Bounds on the magnetization curve of the spin-1/2 Heisenberg antiferromagnet on the orthorhombic lattice, J = (1/4, 1, 1/2)

Spins 1/2 sit on the infinite orthorhombic lattice (a simple cubic lattice with one coupling for each axis). Its 3D cell has one site (A), and A(1,0,0) is A shifted by (1,0,0) cells. Each cell's three bonds form three symmetry classes:
class 1, J₁ = 1/4: A–A(1,0,0) (making chains)
class 2, J₂ = 1: A–A(0,1,0) (making chains)
class 3, J₃ = 1/2: A–A(0,0,1) (making chains)
H = Σ J Sᵢ·Sⱼ − h Σ Sᶻᵢ counts each bond once, with ħ = 1. Bound the ground-state energy per site e at every h ≥ 0, and the field h* at which all spins become polarized.

Decimal bounds and ranges are rounded outwards (lower ends down, upper ends up). Gaps and the trial energy's size come from the rounded bounds.

Let c₁, c₂, c₃ be the mean of ⟨S·S⟩ over each class, and m that of ⟨Sᶻ⟩. Then e = (1/4)c₁ + c₂ + (1/2)c₃ − hm. A piece with total spin T has Tᶻ ≤ T, so any rising line under its levels, plotted against T, is an operator inequality in Tᶻ. Averaged over the piece's symmetry copies, it holds for these means in any state. S₁, S₂, … are a piece's spins as listed, and a sum of spins shares its letter with its quantum number.

The bond A–A(1,0,0) has levels −3/4, 1/4 at T = 0, 1, so c₁ ≥ max[−3/4, 2m − 3/4].
The bond A–A(0,1,0) likewise gives c₂ ≥ max[−3/4, 2m − 3/4].
The bond A–A(0,0,1) likewise gives c₃ ≥ max[−3/4, 2m − 3/4].
(a) On the three-arm star {A, A(0,1,0), A(0,−1,0), A(0,0,1)}, K = S₂+S₃+S₄ and T = S₁+K give S₁·K = (1/2)T(T+1) − (1/2)K(K+1) − 3/8. Its lowest level for each T is −3/4, −5/4, 3/4 at T = 0, 1, 2, and Tᶻ averages to 4m. So
  2c₂ + c₃ ≥ max[−5/4, 8m − 13/4].
(b) On the six-arm star {A, A(1,0,0), A(−1,0,0), A(0,1,0), A(0,−1,0), A(0,0,1), A(0,0,−1)}, K = S₂+…+S₇ and T = S₁+K give S₁·K = (1/2)T(T+1) − (1/2)K(K+1) − 3/8. Its lowest level for each T is −1, −3/2, −2, 3/2 at T = 1/2, 3/2, 5/2, 7/2, and Tᶻ averages to 7m. So
  2c₁ + 2c₂ + 2c₃ ≥ max[−2, (49/2)m − 43/4].
(c) On the square {A, A(0,1,1), A(0,1,0), A(0,0,1)} (opposite corners first), K = S₁+S₂, L = S₃+S₄ and T = K+L give K·L = (1/2)T(T+1) − (1/2)L(L+1) − (1/2)K(K+1). Its lowest level for each T is −2, −1, 1 at T = 0, 1, 2, and Tᶻ averages to 4m. So
  2c₂ + 2c₃ ≥ max[−2, 4m − 2, 8m − 3].

Minimizing e under these, with c₁ ≤ 1/4, c₂ ≤ 1/4, c₃ ≤ 1/4 and |m| ≤ 1/2, gives a broken line:
h | optimal c₁, c₂, c₃ | optimal m | e ≥
0 to 1/2 | −1/2, −3/4, 1/4 | 0 | −3/4
1/2 to 3/2 | −1/4, −1/2, −1/4 | 1/8 | −11/16 − (1/8)h
3/2 to 5/2 | −3/8, −3/8, −1/4 | 3/16 | −19/32 − (3/16)h
5/2 to 7/2 | −1/4, −1/4, −1/4 | 1/4 | −7/16 − (1/4)h
above 7/2 | 1/4, 1/4, 1/4 | 1/2 | 7/16 − (1/2)h
As e is concave in h, and its slope is at least −1/2, only the corners need proof, each by a positive combination of the inequalities:
  h = 0: e = (1/4)c₂ + (1/4)(2c₂ + c₃) + (1/4)(c₁ + c₂ + c₃) ≥ −3/16 − 5/16 − 1/4 = −3/4
  h = 1/2: e = (1/4)(c₂ − 2m) + (1/4)(2c₂ + c₃) + (1/4)(c₁ + c₂ + c₃) ≥ −3/16 − 5/16 − 1/4 = −3/4
  h = 3/2: e = (1/2)(c₂ − 2m) + (1/4)(c₁ + c₂ + c₃) + (1/4)(c₂ + c₃ − 2m) ≥ −3/8 − 1/4 − 1/4 = −7/8
  h = 5/2: e = (1/4)(c₁ − 2m) + (1/2)(c₂ − 2m) + (1/2)(c₂ + c₃ − 2m) ≥ −3/16 − 3/8 − 1/2 = −17/16
  h = 7/2: e = (1/4)(c₁ − 2m) + (c₂ − 2m) + (1/2)(c₃ − 2m) ≥ −3/16 − 3/4 − 3/8 = −21/16

Trial states give upper bounds. In the cone state the spins have an azimuth advancing by 180°, 180° and 180° per cell along the axes, and one polar angle θ. So e ≤ −(7/16) sin²θ + (7/16) cos²θ − (1/2)h cos θ, which is least at cos θ = (2/7)h, up to 1.
State 1 has all spins up: c₁ = 1/4, c₂ = 1/4, c₃ = 1/4 and m = 1/2, so e ≤ 7/16 − (1/2)h.

The pieces are added one at a time below. Gaps are relative to 0.437, the size of the trial energy at h = 0. The last column is what the inequalities allow once e is at most the trial energy, before that is rounded.
h | e ≥ from bonds | with (a) | with (b) | with (c) | e ≤ | gap | m over its saturated value
0 | −1.313 | −0.813 | −0.750 | −0.750 | −0.437 (cone) | 72% | ≤ 0.50
0.5 | −1.313 | −0.813 | −0.750 | −0.750 | −0.455 (cone) | 68% | ≤ 0.58
1 | −1.313 | −0.896 | −0.834 | −0.813 | −0.508 (cone) | 70% | ≤ 0.65
1.5 | −1.313 | −0.980 | −0.917 | −0.875 | −0.598 (cone) | 63% | ≤ 0.72
2 | −1.313 | −1.063 | −1.000 | −0.969 | −0.723 (cone) | 56% | ≤ 0.79
2.5 | −1.313 | −1.146 | −1.105 | −1.063 | −0.883 (cone) | 41% | 0.13 to 0.86
3 | −1.313 | −1.230 | −1.209 | −1.188 | −1.080 (cone) | 25% | 0.27 to 0.93

Above h = 7/2 the lower bound equals the polarized state's energy, so h* ≤ 7/2 = 3.5. The cone is lower than that state up to h = 7/2. So h* = 7/2 exactly.